C–D stretches of iodoacetaldehyde, deuterated, with 2 quanta

In iodoacetaldehyde (SMILES O=CCI), with the dihedral I–C–C–O near 120°, take 2 C–D bonds that share their C atom (with D in place of H), namely those of the CD₂ group, and no other motion. With Δrᵢ a bond's extension and Morse parameters a = (1.92, 1.94) Å⁻¹, let xᵢ = aᵢΔrᵢ ∈ ℝ, pᵢ = −i∂/∂xᵢ and yᵢ = 1 − exp(−xᵢ). Masses, angles and B3LYP/def2-SVP force constants, rounded, give in cm⁻¹

H = 36p₁² + 36.8p₂² − 3.88p₁p₂ + 37600y₁² + 36100y₂² − 10y₁y₂.

With eigenvalues E₀ ≤ E₁ ≤ … counted by multiplicity, enclose the cluster E₃ to E₅, in which the bonds share 2 quanta. All claims are about this model, not about experiment.

Bounds, including derived ones and the highest Ritz value, are rounded outwards (lower ones down, upper ones up), and the fraction paid for each cross term is rounded up. Percentages come from the printed numbers.

Uncoupled, the Morse levels are 2326.886(v + ½) − 36(v + ½)² for bond 1 and 2305.194(v + ½) − 36.8(v + ½)² for bond 2. In products of those states the cluster's diagonal energies are 6735.6 for |20⟩; 6784.3 for |11⟩; 6687.4 for |02⟩. Moving one quantum gives elements such as ⟨20|H|11⟩ = −81.4 and ⟨11|H|02⟩ = −81.3; for harmonic bonds 1 and 2 with a single quantum it would be −1.94·31.82 − 5/31.82 = −61.9, where 31.82 is the geometric mean of √(37600/36) and √(36100/36.8). The eigenvalues of this block are the usual local-mode estimate, and are not bounds.

To count levels, pay for each cross term out of its two squares (2|ab| ≤ a² + b²). That leaves 0.946 of the pᵢ² terms and 0.999 of the yᵢ² terms, so H is at least a sum of Morse oscillators with levels 2262.057(v + ½) − 34.056(v + ½)² for bond 1 and 2240.969(v + ½) − 34.8128(v + ½)² for bond 2. It gives E₃ ≥ 6507.3, which is 112 too low. But it has just 6 states with at most 2 quanta, and the lowest of the others, |03⟩, proves E₆ ≥ 8539.4.

That is 1670 above the highest Ritz value in those 6 products, 6869.71, so Temple's inequality, with that Ritz vector's variance, gives E₅ ≥ 6862.39. For the other levels it would divide by spacings inside the cluster. Lehmann's method needs only the outer gap: if (H − λ)(H − 8539.4) is negative on a j-dimensional space, then E_(6−j) > λ. The table gives the distance between Lehmann's and Ritz's bounds before rounding (but with their floating-point margins), for three levels and for the widest in the cluster, which is also given relative to the cluster's spread of 247.

quanta in the basis | functions | E₀ | E₃ | E₅ | widest | widest/spread | time
≤ 2 | 6 | 0.036 | 6.3 | 7.3 | 7.3 | 3.0% | 20 ms
≤ 4 | 15 | 0.00012 | 0.87 | 0.29 | 0.87 | 0.35% | 20 ms
≤ 6 | 28 | 1.6×10⁻⁶ | 0.0038 | 0.0042 | 0.0044 | 0.0018% | 30 ms
≤ 8 | 45 | 6.7×10⁻⁸ | 8.5×10⁻⁵ | 7.4×10⁻⁵ | 9.0×10⁻⁵ | 3.6×10⁻⁵% | 30 ms

The best enclosures are 2297.03599 ≤ E₀ ≤ 2297.03600 and the following. The last column is the Ritz state's weight on products with all quanta in one bond, uncertified.

level | enclosure | block's eigenvalue | which is | weight
E₃ | [6619.40950, 6619.40960] | 6621.88 | too high | 0.68
E₄ | [6713.74269, 6713.74279] | 6716.23 | too high | 0.96
E₅ | [6866.86873, 6866.86882] | 6869.21 | too high | 0.36

The same calculation encloses the lower clusters. The lowest 2 levels of a cluster span [120.30, 120.31] with 1 quantum and [94.333, 94.334] with 2. So for these C–D bonds the span provably shrinks from 1 to 2 quanta.

Gaps and ratios use the printed bounds unless stated. Intermediate decimals and uncertified values are each rounded from full precision.